Raising a lower bound a few operators at a time: 8 electrons in 8 orbitals of methylmagnesium chloride

Methylmagnesium chloride (CH₃ClMg, SMILES C[Mg]Cl). Bond lengths in Å: C–Mg 2.09; C–H4, C–H5 1.09. We keep 8 electrons in 8 localized RHF/6-31G orbitals, and freeze the other 30. Filled in the mean field: 1 = σ(C–H4), 2 = σ(C–H5), 3 = σ(C–Mg), 4 = p(Cl). Empty: 5 = p(Mg), 6 = σ*(C–Mg), 7 = σ*(C–H4), 8 = σ*(C–H5).

Let a_p and b_p remove an up and a down electron from orbital p, and E_pq = a_p†a_q + b_p†b_q. Then H = Σ h_pq E_pq + ½ Σ (pq|rs) (E_pq E_rs − δ_qr E_ps) is defined by these rounded integrals, with h_pq = h_qp and (pq|rs) = (qp|rs) = (rs|pq). Any others are set to zero. That can drop small repulsion integrals. With that and the rounding, this H is only a model of the active space. Energies are in millihartree.
h11 = −3124, h22 = −3124, h33 = −2783, h44 = −1786, h55 = −1479, h66 = −2047, h77 = −2279, h88 = −2279, h12 = −151, h13 = −133, h14 = −7, h15 = −85, h16 = −35, h17 = −312, h18 = −40, h23 = −133, h24 = −7, h25 = −85, h26 = −35, h27 = −40, h28 = −312, h34 = 8, h35 = 127, h36 = −460, h37 = −11, h38 = −11, h45 = −4, h46 = −26, h47 = −1, h48 = −1, h56 = −16, h57 = −35, h58 = −35, h67 = −10, h68 = −10, h78 = 4
(11|11) = 668, (11|22) = 401, (11|33) = 393, (11|44) = 134, (11|55) = 182, (11|66) = 319, (11|77) = 629, (11|88) = 413, (22|22) = 668, (22|33) = 393, (22|44) = 134, (22|55) = 182, (22|66) = 319, (22|77) = 413, (22|88) = 629, (33|33) = 508, (33|44) = 160, (33|55) = 230, (33|66) = 389, (33|77) = 398, (33|88) = 398, (44|44) = 501, (44|55) = 208, (44|66) = 178, (44|77) = 132, (44|88) = 132, (55|55) = 264, (55|66) = 231, (55|77) = 180, (55|88) = 180, (66|66) = 334, (66|77) = 325, (66|88) = 325, (77|77) = 641, (77|88) = 424, (88|88) = 641
(12|12) = 18, (13|13) = 24, (16|16) = 12, (17|17) = 156, (18|18) = 21, (23|23) = 24, (26|26) = 12, (27|27) = 21, (28|28) = 156, (35|35) = 14, (36|36) = 91, (37|37) = 21, (38|38) = 21, (45|45) = 16, (56|56) = 28, (67|67) = 13, (68|68) = 13, (78|78) = 21
(11|12) = 21, (11|13) = 17, (11|15) = 36, (11|16) = 11, (11|17) = −10, (11|25) = 19, (11|27) = 28, (11|28) = 91, (11|35) = −23, (11|36) = 106, (11|37) = 23, (11|38) = −20, (11|45) = 9, (11|46) = 8, (11|56) = 14, (11|58) = 12, (11|68) = −21, (11|78) = 10, (22|12) = 21, (22|15) = 19, (22|17) = 91, (22|18) = 28, (22|23) = 17, (22|25) = 36, (22|26) = 11, (22|28) = −10, (22|35) = −23, (22|36) = 106, (22|37) = −20, (22|38) = 23, (22|45) = 9, (22|46) = 8, (22|56) = 14, (22|57) = 12, (22|67) = −21, (22|78) = 10, (33|13) = 26, (33|15) = 8, (33|16) = 18, (33|17) = 83, (33|18) = −10, (33|23) = 26, (33|25) = 8, (33|26) = 18, (33|27) = −10, (33|28) = 83, (33|35) = −23, (33|36) = 99, (33|45) = 13, (33|46) = 9, (33|78) = −18, (44|35) = −8, (44|36) = −18, (44|45) = −57, (44|46) = −24, (44|56) = 24, (55|17) = 13, (55|28) = 13, (55|35) = 8, (55|36) = −22, (55|45) = 10, (55|56) = −15, (66|13) = 15, (66|16) = 11, (66|17) = 61, (66|23) = 15, (66|26) = 11, (66|28) = 61, (66|35) = −11, (66|36) = 56, (66|45) = 10, (66|78) = −11, (77|12) = 15, (77|13) = 10, (77|15) = 33, (77|16) = 8, (77|17) = −20, (77|25) = 19, (77|27) = 22, (77|28) = 99, (77|35) = −22, (77|36) = 113, (77|37) = 15, (77|38) = −15, (77|45) = 9, (77|46) = 8, (77|56) = 12, (77|58) = 11, (77|67) = −10, (77|68) = −18, (88|12) = 15, (88|15) = 19, (88|17) = 99, (88|18) = 22, (88|23) = 10, (88|25) = 33, (88|26) = 8, (88|28) = −20, (88|35) = −22, (88|36) = 113, (88|37) = −15, (88|38) = 15, (88|45) = 9, (88|46) = 8, (88|56) = 12, (88|57) = 11, (88|67) = −18, (88|68) = −10
(12|17) = 8, (12|18) = 17, (12|27) = 17, (12|28) = 8, (12|78) = 15, (13|16) = 13, (13|17) = 9, (13|36) = 8, (13|37) = 18, (13|67) = 13, (15|36) = 10, (16|37) = 11, (16|67) = 10, (17|28) = 39, (17|36) = 45, (17|37) = −9, (17|57) = 13, (18|27) = 15, (18|78) = 18, (23|26) = 13, (23|28) = 9, (23|36) = 8, (23|38) = 18, (23|68) = 13, (25|36) = 10, (26|38) = 11, (26|68) = 10, (27|78) = 18, (28|36) = 45, (28|38) = −9, (28|58) = 13, (35|36) = −8, (35|56) = −17, (37|67) = 14, (38|68) = 14

E₀ is the lowest energy of this finite-basis H for 8 electrons with total spin 0. ⟨H⟩ is linear in the moments γ_pq = ⟨E_pq⟩ and Γ(pq|rs) = ⟨E_pq E_rs⟩ − δ_qr γ_ps, the spin-free one- and two-electron reduced density matrices (RDMs). As H is real, we can take the state to be real, with γ_pq = γ_qp and Γ(pq|rs) = Γ(rs|pq) = Γ(qp|sr). Minimizing ⟨H⟩ over all values of the moments that meet a chosen set of necessary conditions is a semidefinite program, and gives a lower bound (the variational 2-RDM method, or bootstrap).

Our operators are the excitations E_pq, the triplet excitations M_pq = √6 b_p†a_q, the singlet pairs S_pq = b_q a_p + b_p a_q, the triplet pairs T_pq = √6 a_q a_p, the hole pairs S† and T†, and c_p = √2 a_p and c†. The square roots only clear fractions. Averaging a state over all directions of its spin leaves γ and Γ unchanged, so we always do so, for trial states too. Then γ and Γ determine the averages of our operators' products. Normal ordering gives
⟨E_pq†E_rs⟩ = δ_pr γ_qs + Γ(qp|rs)
⟨M_pq†M_rs⟩ = 3δ_pr γ_qs − Γ(qp|rs) − 2Γ(qs|rp)

The N-representability conditions that we impose are:
- Sum rules, two for the number of electrons and one for the total spin: Σ γ_pp = 8, Σ_r Γ(pq|rr) = 7γ_pq and Σ_r Γ(pr|rq) = −2γ_pq.
- Box bounds: 0 ≤ γ_pp ≤ 2, 0 ≤ Γ(pp|qq) ≤ 4, and any other γ is within ±1 and Γ within ±2.
- ⟨A†A⟩ ≥ 0 for each single operator A above.
- The square O†O has ⟨O†O⟩ ≥ 0 for every real combination O of the operators in a chosen basis, so that their moment matrix ⟨A†B⟩ is positive semidefinite. It has a block for each type of operator, and the constant 1 counts as type E. Complete blocks give the P (S, T), Q (S†, T†) and G (E, M) conditions.

This H is small enough to diagonalize, so we do that first. To make a trial state, we take the main kets of the exact lowest state, and optimize and round their amplitudes. This trial state, which we don't normalize, gives an upper bound. In its kets, pq creates the singlet pair a_p†b_q† + a_q†b_p†, and pp creates a_p†b_p†.
ψ = 500|11 22 33 44⟩ − 55|11 22 44 66⟩ − 44|11 33 44 88⟩ − 44|22 33 44 77⟩ + 16|11 22 35 44⟩ + 14|11 22 44 56⟩ − 10|11 22 36 44⟩ − 9|11 22 44 55⟩ − 8|11 22 33 55⟩ + 7|11 22 37 44⟩ + 7|11 22 38 44⟩ − 7|11 28 36 44⟩ − 7|17 22 36 44⟩ + 6|11 23 44 68⟩ − 6|11 25 33 44⟩ + 6|11 44 66 88⟩ + 6|12 33 44 78⟩ + 6|13 22 44 67⟩ − 6|15 22 33 44⟩ − 5|11 22 44 77⟩ − 5|11 22 44 88⟩ − 5|11 23 44 88⟩ − 5|11 25 36 44⟩ + 5|11 27 33 44⟩ − 5|13 22 44 77⟩ − 5|15 22 36 44⟩ + 5|18 22 33 44⟩ + 5|22 44 66 77⟩ − 4|11 23 44 66⟩ − 4|11 33 44 77⟩ − 4|13 22 44 66⟩ − 4|22 33 44 88⟩ + 4|33 44 77 88⟩ + 3|11 28 33 44⟩ − 3|11 33 44 66⟩ − 3|12 33 44 77⟩ − 3|12 33 44 88⟩ + 3|17 22 33 44⟩ − 3|17 28 33 44⟩ − 3|22 33 44 66⟩ − |11 44 56 88⟩ + |17 28 44 66⟩ + |17 36 44 88⟩ + |28 36 44 77⟩
Its energy is U ≈ −13012.745, and its correlation energy, counted from its first ket, is 52. The orbitals hold 1.98, 1.98, 1.96, 2.00, 0.01, 0.03, 0.02 and 0.02 electrons. By the gap we mean U minus the lower bound, and by a gain or loss a rise or fall of the lower bound. We also solve with complete blocks beforehand, and use that bound and E₀ to judge our progress and decide when to stop.

We start from 128 operators, and add 12 by a quick search that, after each solve, takes the candidate with the highest estimated gain per operator. That gives this basis:
Complete blocks: S, S†, T, T†
Block E: 1, E17, E22, E28, E36, E44, E51, E52, E55, E63, E71, E82
The bound is then −13039.69.

At each step we look for single operators or small groups that would rule out the current minimizer, and shortlist them, mainly by cheap estimates that use ψ. We try each candidate by solving again, and keep the one that raises the bound most per operator. Those that we show or work through are picked afterwards: the winner, and a sample that favours large gains and violations. Choices are made before rounding, and ties or very near ties are broken arbitrarily. Gains, losses and computed bounds follow from the rounded gaps, so a very small gain or loss shows as zero. Moments, matrix entries, weights and other diagnostics are each rounded from unrounded values, so they can disagree in the last digits, or show as zero when small. Numbers are computed in floating point unless they are called proved. Proved bounds are rounded outwards, and the windows between them come from the printed numbers, as do percentages. By the minimizer we mean the optimal moments, taken near their analytic centre if they aren't unique.

The dual solution is a certificate: it writes ⟨H⟩ as the bound plus nonnegative terms, such as weighted squares. A term's slack is its value in ψ, so the slacks add up to the gap and show where the bound, or ψ, falls short. In a tight certificate, an operator's square can therefore have a large weight only if the operator nearly annihilates ψ. A certificate's split into squares isn't unique, so squares that we quote in different places can come from different splits. If a square averages to −v at the minimizer, forcing it up to zero should raise the bound by about kv²/2, where k is its stiffness. A new operator often gains more than that, since it allows other squares too. One extra solve gives the stiffness of every square: 1/k = gᵀ(∇²Φ)⁻¹g, where g is the gradient of that average with respect to the independent moments, and Φ = −μ Σ log det is the interior-point solver's barrier, summed over the blocks and scalar inequalities, at the central path's point with μ = gap/200.

Step 1. The gap is 26.94. We try 31 candidates, and show 8.
Terms with most slack, taking at most one from each block: the square of E36 − 0.78 E44 + 0.77 E17 + 1.58 + … with weight 114 has 2.4; the square of S77 + 0.99 S88 − 0.35 S17 − 0.34 S28 + … with weight 40 has 1.9; the square of S11† + 0.97 S22† + 0.66 S33† − 0.23 S17† + … with weight 37 has 1.6.
The off-diagonal moments that lower the minimizer's energy most, relative to ψ, are Γ(17|17) = −0.24 (−0.17 in ψ; coefficient 156 in ⟨H⟩, counting every term with this moment), Γ(28|28) = −0.24 (−0.17 in ψ; coefficient 156 in ⟨H⟩) and Γ(11|36) = −0.10 (−0.06 in ψ; coefficient 212 in ⟨H⟩).
add | lowest eigenvector of the enlarged matrix | eigenvalue −v | eigenvector's square in ψ | k | kv²/2 | gain
E15 | 0.7 E36 + 0.5 E15 + 0.4 E28 + 0.2 E17 + … | −0.016 | 0.012 | 450 | 0.06 | 0.48
E16 | 0.8 E16 − 0.3 E55 − 0.3 E44 + 0.4 + … | −0.0074 | 0.0010 | 1300 | 0.04 | 0.17
E16, E26 | 0.7 E26 + 0.7 E16 − 0.3 E55 + 0.1 + … | −0.037 | 0.0013 | 410 | 0.28 | 0.73
E25 | 0.6 E36 + 0.6 E25 + 0.4 E17 + 0.2 E28 + … | −0.018 | 0.011 | 430 | 0.07 | 0.47
E33 | 0.5 E28 + 0.5 E17 + 0.4 E33 − 0.3 E22 + … | −0.026 | 0.016 | 610 | 0.21 | 0.86
E66 | 0.6 E28 + 0.6 E17 − 0.4 E66 + 0.3 E36 + … | −0.030 | 0.016 | 1000 | 0.45 | 2.76
E88 | 0.6 E88 − 0.5 E44 − 0.4 E55 + 0.4 E22 + … | −0.020 | 0.0028 | 1200 | 0.24 | 0.81
M77, M88 | 0.7 M88 + 0.7 M77 | −0.022 | 0.0083 | 750 | 0.18 | 0.35
We keep E66, which counts the electrons in σ*(C–Mg).

Step 2. The gap is 24.18. We try 31 candidates, and show 9.
Slack in each block or other part of the certificate, leaving out any that rounds to zero: single operators 0.1, E 3.5, S 7.8, S† 6.5, T 3.4, T† 2.9.
The minimizer has Γ(15|38) = 0.09 (0.00 in ψ; coefficient 0 in ⟨H⟩) and Γ(38|83) = −0.026 (−0.018 in ψ; coefficient 21 in ⟨H⟩). For A = E38, B = E36, C = E51 and D = E63,
⟨A†A⟩ = γ88 + Γ(38|83) = 0.0069
⟨A†B⟩ = γ68 + Γ(36|83) = 0.0058, ⟨B†B⟩ = γ66 + Γ(36|63) = 0.064
⟨A†C⟩ = Γ(15|38) = 0.093, ⟨B†C⟩ = Γ(15|36) = −0.115, ⟨C†C⟩ = γ11 + Γ(15|51) = 1.96
⟨A†D⟩ = Γ(36|38) = 0.008, ⟨B†D⟩ = Γ(36|36) = −0.269, ⟨C†D⟩ = Γ(15|63) = 0.01, ⟨D†D⟩ = γ33 + Γ(36|63) = 1.94
So O = A − 0.5B − 0.08C − 0.08D has ⟨O†O⟩ = −0.0047, against 0.017 in ψ.
Adding E38 would give the enlarged matrix the lowest eigenvalue −0.016, whose eigenvector's square has stiffness 730, which suggests a gain of 0.09. It gains 0.24.
Other candidates:
add | eigenvector | −v | in ψ | k | kv²/2 | gain
E25 | 0.6 E25 + 0.5 E17 + 0.5 E36 + 0.3 E28 + … | −0.014 | 0.0078 | 650 | 0.06 | 0.44
E33 | 0.4 E17 − 0.3 E33 + 0.3 E28 + 0.6 + … | −0.0091 | 0.0045 | 3200 | 0.13 | 1.62
E37 | 0.8 E37 − 0.5 E36 − 0.3 E28 + 0.1 E55 + … | −0.018 | 0.0077 | 720 | 0.12 | 0.19
E37, E38 | 0.6 E37 + 0.6 E38 − 0.4 E36 − 0.2 E28 + … | −0.036 | 0.0073 | 580 | 0.38 | 0.75
E53 | 0.7 E36 + 0.6 E17 − 0.04 E53 − 0.2 + … | −0.0029 | 0.0077 | 4100 | 0.02 | 0.09
E56 | 0.6 E28 + 0.6 E17 − 0.5 E56 − 0.2 E55 + … | −0.011 | 0.0090 | 530 | 0.03 | 0.25
E88 | 0.5 E88 + 0.4 E36 + 0.4 E17 + 0.4 E22 + … | −0.020 | 0.0054 | 2200 | 0.44 | 1.03
M66, M77, M88 | 0.6 M77 + 0.6 M88 + 0.4 M66 | −0.044 | 0.0067 | 680 | 0.66 | 1.47
We keep E33, which counts the electrons in σ(C–Mg). The sum E33 + E66 counts the electrons in σ(C–Mg) and σ*(C–Mg) together, and that number fluctuates much less than its parts: its variance is 0.0071 in ψ, against 0.063 for E33 alone. The new certificate has E33 in the square of E36 − 0.99 E44 − 0.38 E66 − 0.27 E33 + 2.68 + …, with weight 108.

Step 3. The gap is 22.56. We try 30 candidates, and show 10.
(a) The minimizer has Γ(44|88) = 0.056 (0.039 in ψ) and Γ(55|88) = 0.028 (0.000 in ψ). For A = E22, B = E44, C = E88 and D = E55,
⟨A†A⟩ = γ22 + Γ(22|22) = 3.930
⟨A†B⟩ = Γ(22|44) = 3.9193, ⟨B†B⟩ = γ44 + Γ(44|44) = 3.956
⟨A†C⟩ = Γ(22|88) = 0.0035, ⟨B†C⟩ = Γ(44|88) = 0.0565, ⟨C†C⟩ = γ88 + Γ(88|88) = 0.063
⟨A†D⟩ = Γ(22|55) = 0.038, ⟨B†D⟩ = Γ(44|55) = 0.034, ⟨C†D⟩ = Γ(55|88) = 0.028, ⟨D†D⟩ = γ55 + Γ(55|55) = 0.048
So O = A − B + C − 0.6D has ⟨O†O⟩ = −0.017, against 0.0060 in ψ.
Adding E88 would give eigenvalue −0.010 and stiffness 2400, so we expect 0.12. It gains 0.71.
(b) The minimizer has Γ(88|88) = 0.032 (0.016 in ψ) and Γ(77|77) = 0.031 (0.016 in ψ). For A = M77, B = M88 and C = M66,
⟨A†A⟩ = 3γ77 − 3Γ(77|77) = 0
⟨A†B⟩ = −Γ(77|88) − 2Γ(78|87) = −0.031, ⟨B†B⟩ = 3γ88 − 3Γ(88|88) = 0
⟨A†C⟩ = −Γ(66|77) − 2Γ(67|76) = −0.03, ⟨B†C⟩ = −Γ(66|88) − 2Γ(68|86) = −0.02, ⟨C†C⟩ = 3γ66 − 3Γ(66|66) = 0.04
So O = A + B + 0.6C has ⟨O†O⟩ = −0.11, against 0.015 in ψ.
Adding M66, M77 and M88 would give eigenvalue −0.047 and stiffness 700, so we expect 0.77. They gain 1.34.
Gains from other candidates: E15 → 0.48; E18 → 0.25; E25 → 0.53; E26 → 0.12; E37 → 0.17; E38 → 0.37; E73 → 0.25; E83 → 0.31.
We keep E88, which counts the electrons in σ*(C–H5). The sum E22 + E88 counts the electrons in σ(C–H5) and σ*(C–H5) together, and that number fluctuates much less than its parts: its variance is 0.0029 in ψ, against 0.035 for E88 alone. The new certificate has E88 in the square of E17 − 0.84 E28 + 0.54 E22 + 0.52 E88 − 1.9 + …, with weight 165.

Step 4. The gap is 21.85. We try 49 candidates, and show 8.
(a) The minimizer has Γ(77|77) = 0.031 (0.016 in ψ) and Γ(88|88) = 0.031 (0.016 in ψ). For A = M77, B = M88 and C = M66,
⟨A†A⟩ = 3γ77 − 3Γ(77|77) = 0
⟨A†B⟩ = −Γ(77|88) − 2Γ(78|87) = −0.030, ⟨B†B⟩ = 3γ88 − 3Γ(88|88) = 0
⟨A†C⟩ = −Γ(66|77) − 2Γ(67|76) = −0.03, ⟨B†C⟩ = −Γ(66|88) − 2Γ(68|86) = −0.02, ⟨C†C⟩ = 3γ66 − 3Γ(66|66) = 0.03
So O = A + B + 0.6C has ⟨O†O⟩ = −0.11, against 0.015 in ψ.
Adding M66, M77 and M88 would give eigenvalue −0.046 and stiffness 720, so we expect 0.76. They gain 1.27.
(b) The minimizer has Γ(37|83) = −0.013 (0.001 in ψ; coefficient 0 in ⟨H⟩). For A = E38, B = E37, C = E15 and D = E25,
⟨A†A⟩ = γ88 + Γ(38|83) = 0.0068
⟨A†B⟩ = γ78 + Γ(37|83) = −0.0129, ⟨B†B⟩ = γ77 + Γ(37|73) = 0.0106
⟨A†C⟩ = Γ(15|83) = 0.004, ⟨B†C⟩ = Γ(15|73) = −0.002, ⟨C†C⟩ = γ55 + Γ(15|51) = 0.03
⟨A†D⟩ = Γ(25|83) = −0.002, ⟨B†D⟩ = Γ(25|73) = −0.002, ⟨C†D⟩ = Γ(15|52) = 0.00, ⟨D†D⟩ = γ55 + Γ(25|52) = 0.02
So O = A + 0.9B − 0.1C + 0.1D has ⟨O†O⟩ = −0.0085, against 0.0039 in ψ.
Adding E15, E25, E37 and E38 would give eigenvalue −0.038 and stiffness 860, so we expect 0.62. They gain 2.27.
Gains from other candidates: E15, E25 and E77 → 1.46; E15, E37 and E38 → 1.49; E18, E27, E72 and E81 → 1.41; E25 → 0.49; E37 → 0.32; M17, M28, M71 and M82 → 1.33.
We keep E15, E25, E37 and E38. Since E38 takes an electron from the nearly empty σ*(C–H5), it nearly annihilates ψ, and its square averages to only 0.0015 there. The new certificate has E38 in the square of E28 − 0.88 E55 − 0.74 E38 − 0.71 E22 + 4.08 + …, with weight 30, and its cross terms with E38 supply 31 of the coefficient 46 of Γ(22|38) in ⟨H⟩.

Step 5. The gap is 19.58. We try 50 candidates, and show 7.
Off the diagonal, the energy is lowered most by Γ(17|17) = −0.22 (−0.17 in ψ; coefficient 156 in ⟨H⟩), Γ(28|28) = −0.22 (−0.17 in ψ; coefficient 156 in ⟨H⟩), Γ(18|27) = −0.17 (−0.01 in ψ; coefficient 30 in ⟨H⟩) and Γ(36|36) = −0.26 (−0.22 in ψ; coefficient 91 in ⟨H⟩).
Gains from some candidates: E18 → 0.24; E18 and E72 → 0.74; E31 → 0.25; E48 → 0.01; E77 → 0.24; M11 and M22 → 0.07; M11 and M88 → 0.57.
A larger group can help where its members can't. So when progress is slow, we may also add many of a block's operators at once, and repeatedly drop those that the certificate needs least. Of the groups along the way that are small enough for one step (never over 14) and keep over 15% of the gain that the pruning starts with, we take the one that gains most per operator. Blocks that are hardly violated or lack fewer than four operators are left out. A dash means that the operators added gain too little to be worth pruning, or that pruning left no such group.
block | lowest eigenvalue if complete | missing operators | gain from all | group left by pruning | its gain | per operator
E | −0.068 | 46 | 6.86 | E11, E18, E27, E56, E72, E77 | 1.52 | 0.25
M | −0.19 | 64 | 7.38 | M17, M28, M63, M71, M82 | 2.68 | 0.54
We keep M17, M28, M63, M71 and M82.

Step 6. The gap is 16.90. We try 42 candidates, and show 7.
Gains from some candidates: E12 → 0.10; E18 → 0.26; E18, E27 and E45 → 0.71; E21 → 0.10; E27 and E46 → 0.24; E73 → 0.37; M36 → 0.46.
We again try pruning whole blocks.
block | lowest eigenvalue if complete | missing operators | gain from all | group left by pruning | its gain | per operator
E | −0.055 | 46 | 8.72 | E11, E12, E18, E21, E27, E77, E78, E87 | 3.50 | 0.44
M | −0.10 | 59 | 4.70 | M15, M25, M36 | 0.73 | 0.24
We keep M36, which moves an electron from σ*(C–Mg) to σ(C–Mg) and flips its spin.

Step 7. The gap is 16.44. We try 35 candidates, and show 5.
Slack by part: single operators 0.4, E 2.7, M 0.7, S 4.5, S† 3.5, T 2.3, T† 2.3.
Gains from some candidates: E18 → 0.24; E73 → 0.35; E83 → 0.35; M15 → 0.12; M35 → 0.23.
We again try pruning whole blocks.
block | lowest eigenvalue if complete | missing operators | gain from all | group left by pruning | its gain | per operator
E | −0.057 | 46 | 9.54 | E11, E12, E13, E18, E21, E23, E27, E76, E77, E78, E86, E87 | 4.58 | 0.38
M | −0.078 | 58 | 4.24 | M11, M15, M25, M66, M77, M88 | 1.03 | 0.17
We keep E11, E12, E13, E18, E21, E23, E27, E76, E77, E78, E86 and E87.

Step 8. The gap is 11.86. We try 29 candidates, and show 13.
Slack by part: single operators 0.2, E 4.4, M 0.5, S 2.0, S† 2.3, T 1.4, T† 1.1.
Terms with most slack: the square of E36 + 0.91 E88 + 0.89 E77 − 4.67 + … with weight 137 has 1.2; the square of S33† + 0.69 S11† + 0.69 S22† + 0.43 S28† + … with weight 30 has 0.8; the square of S77 + S88 + 0.4 S66 + 0.35 S55 + … with weight 28 has 0.7.
(a) The minimizer has Γ(37|37) = −0.07 (−0.02 in ψ; coefficient 21 in ⟨H⟩) and Γ(18|37) = 0.05 (0.00 in ψ; coefficient 0 in ⟨H⟩). For A = E37, B = E18, C = E73 and D = E82,
⟨A†A⟩ = γ77 + Γ(37|73) = 0.0041
⟨A†B⟩ = Γ(18|73) = 0.00049, ⟨B†B⟩ = γ88 + Γ(18|81) = 0.0027
⟨A†C⟩ = Γ(37|37) = −0.071, ⟨B†C⟩ = Γ(18|37) = 0.047, ⟨C†C⟩ = γ33 + Γ(37|73) = 1.92
⟨A†D⟩ = Γ(28|37) = −0.039, ⟨B†D⟩ = Γ(18|28) = 0.009, ⟨C†D⟩ = Γ(28|73) = 0.00, ⟨D†D⟩ = γ22 + Γ(28|82) = 1.97
So O = A − 0.8B + 0.06C + 0.02D has ⟨O†O⟩ = −0.0021, against 0.0061 in ψ.
Adding E73 would give eigenvalue −0.0061 and stiffness 9000, so we expect 0.17. It gains 0.49.
(b) The minimizer has Γ(38|38) = −0.07 (−0.02 in ψ; coefficient 21 in ⟨H⟩) and Γ(27|38) = 0.05 (0.00 in ψ; coefficient 0 in ⟨H⟩). For A = E27, B = E38 and C = E83,
⟨A†A⟩ = γ77 + Γ(27|72) = 0.0027
⟨A†B⟩ = Γ(27|83) = 0.00049, ⟨B†B⟩ = γ88 + Γ(38|83) = 0.0041
⟨A†C⟩ = Γ(27|38) = 0.047, ⟨B†C⟩ = Γ(38|38) = −0.071, ⟨C†C⟩ = γ33 + Γ(38|83) = 1.92
So O = A − B − 0.06C has ⟨O†O⟩ = −0.0014, against 0.0059 in ψ.
Adding E83 would give eigenvalue −0.0061 and stiffness 9000, so we expect 0.17. It gains 0.49.
Gains from other candidates: E31 → 0.28; E32 → 0.28; E45 → 0.08; E53 → 0.23; E57 → 0.17; E85 → 0.17; M15 → 0.06; M25 → 0.06; M33 → 0.16; M33 and M66 → 0.41; M83 → 0.14.
We keep E73, which moves an electron from σ(C–Mg) to σ*(C–H4).

Step 9. The gap is 11.37. We try 29 candidates, and show 7.
(a) The minimizer has Γ(38|38) = −0.07 (−0.02 in ψ; coefficient 21 in ⟨H⟩) and Γ(38|83) = −0.0216 (−0.0183 in ψ; coefficient 21 in ⟨H⟩). For A = E38, B = E83, C = E33 and D = E82,
⟨A†A⟩ = γ88 + Γ(38|83) = 0.0033
⟨A†B⟩ = Γ(38|38) = −0.072, ⟨B†B⟩ = γ33 + Γ(38|83) = 1.92
⟨A†C⟩ = γ38 + Γ(33|38) = 0.066, ⟨B†C⟩ = Γ(33|38) = 0.03, ⟨C†C⟩ = γ33 + Γ(33|33) = 3.88
⟨A†D⟩ = Γ(28|38) = 0.042, ⟨B†D⟩ = γ23 + Γ(28|83) = 0.01, ⟨C†D⟩ = Γ(28|33) = 0.03, ⟨D†D⟩ = γ22 + Γ(28|82) = 1.97
So O = A + 0.04B − 0.02C − 0.02D has ⟨O†O⟩ = −0.0014, against 0.0025 in ψ.
Adding E83 would give eigenvalue −0.0050 and stiffness 9700, so we expect 0.12. It gains 0.43.
(b) The minimizer has Γ(26|62) = −0.045 (−0.031 in ψ; coefficient 12 in ⟨H⟩) and Γ(17|62) = −0.008 (−0.001 in ψ; coefficient 0 in ⟨H⟩). For A = E26, B = E17 and C = E71,
⟨A†A⟩ = γ66 + Γ(26|62) = 0
⟨A†B⟩ = Γ(17|62) = −0.0076, ⟨B†B⟩ = γ77 + Γ(17|71) = 0.026
⟨A†C⟩ = Γ(17|26) = 0.024, ⟨B†C⟩ = Γ(17|17) = −0.20, ⟨C†C⟩ = γ11 + Γ(17|71) = 1.97
So O = A + 0.6B + 0.04C has ⟨O†O⟩ = −0.0043, against 0.0020 in ψ.
Adding E26 would give eigenvalue −0.0083 and stiffness 920, so we expect 0.03. It gains 0.11.
Gains from other candidates: E45 → 0.08; E68 → 0.18; M25 → 0.07; M33 and M66 → 0.38; M33, M77 and M88 → 0.44.
We keep E83, which moves an electron from σ(C–Mg) to σ*(C–H5).

At step 3 we also tried adding many operators at once and pruning them, but got no better small group. With 27 operators added, the bound is −13023.69 and the gap is 10.94. We stop here to keep the program small.

To judge what completing one block would gain, we can add up kv²/2 over the negative eigenvectors that it would have at the last minimizer:
block | lowest eigenvalue | Σ kv²/2 | gain
E | −0.033 | 0.74 | 4.04
M | −0.050 | 1.0 | 2.61
Completing every block, which gives all of P, Q and G, would leave a gap of 5.34. Adding the T1 and T2 conditions as well, ⟨O†O + OO†⟩ ≥ 0 for every cubic O, would leave 0.906.

The sum-of-squares certificate for the conditions that we chose, rounded to rational numbers and verified in exact arithmetic, proves E₀ ≥ −13023.69. These are some of its main squares:
weight | operator | slack
371 | E17 + 0.21 E88 + 0.2 E22 − 0.58 + … | 0.4
360 | E28 + 0.23 E77 + 0.21 E11 − 0.49 + … | 0.4
180 | E88 + 0.99 E22 + 0.9 E77 − 4.81 + … | 0.7
84 | E36 + 0.14 E33 + 0.14 E77 − 0.38 + … | 0.5
54 | S22† + 0.33 S11† + 0.13 S12† + 0.12 S17† + … | 0.3
47 | M28 + 0.52 M17 + 0.24 M36 − 0.11 M82 + … | 0.4
Since E17 takes an electron from the nearly empty σ*(C–H4), it nearly annihilates ψ, and its square averages to only 0.020 there.

With the trial state, we have proved −13023.69 ≤ E₀ ≤ −13012.74, a window of 10.95, or 21% of ψ's correlation energy. Our earlier diagonalization gave E₀ ≈ −13013.56, so the lower bound is off by 10.13 and the upper by 0.82.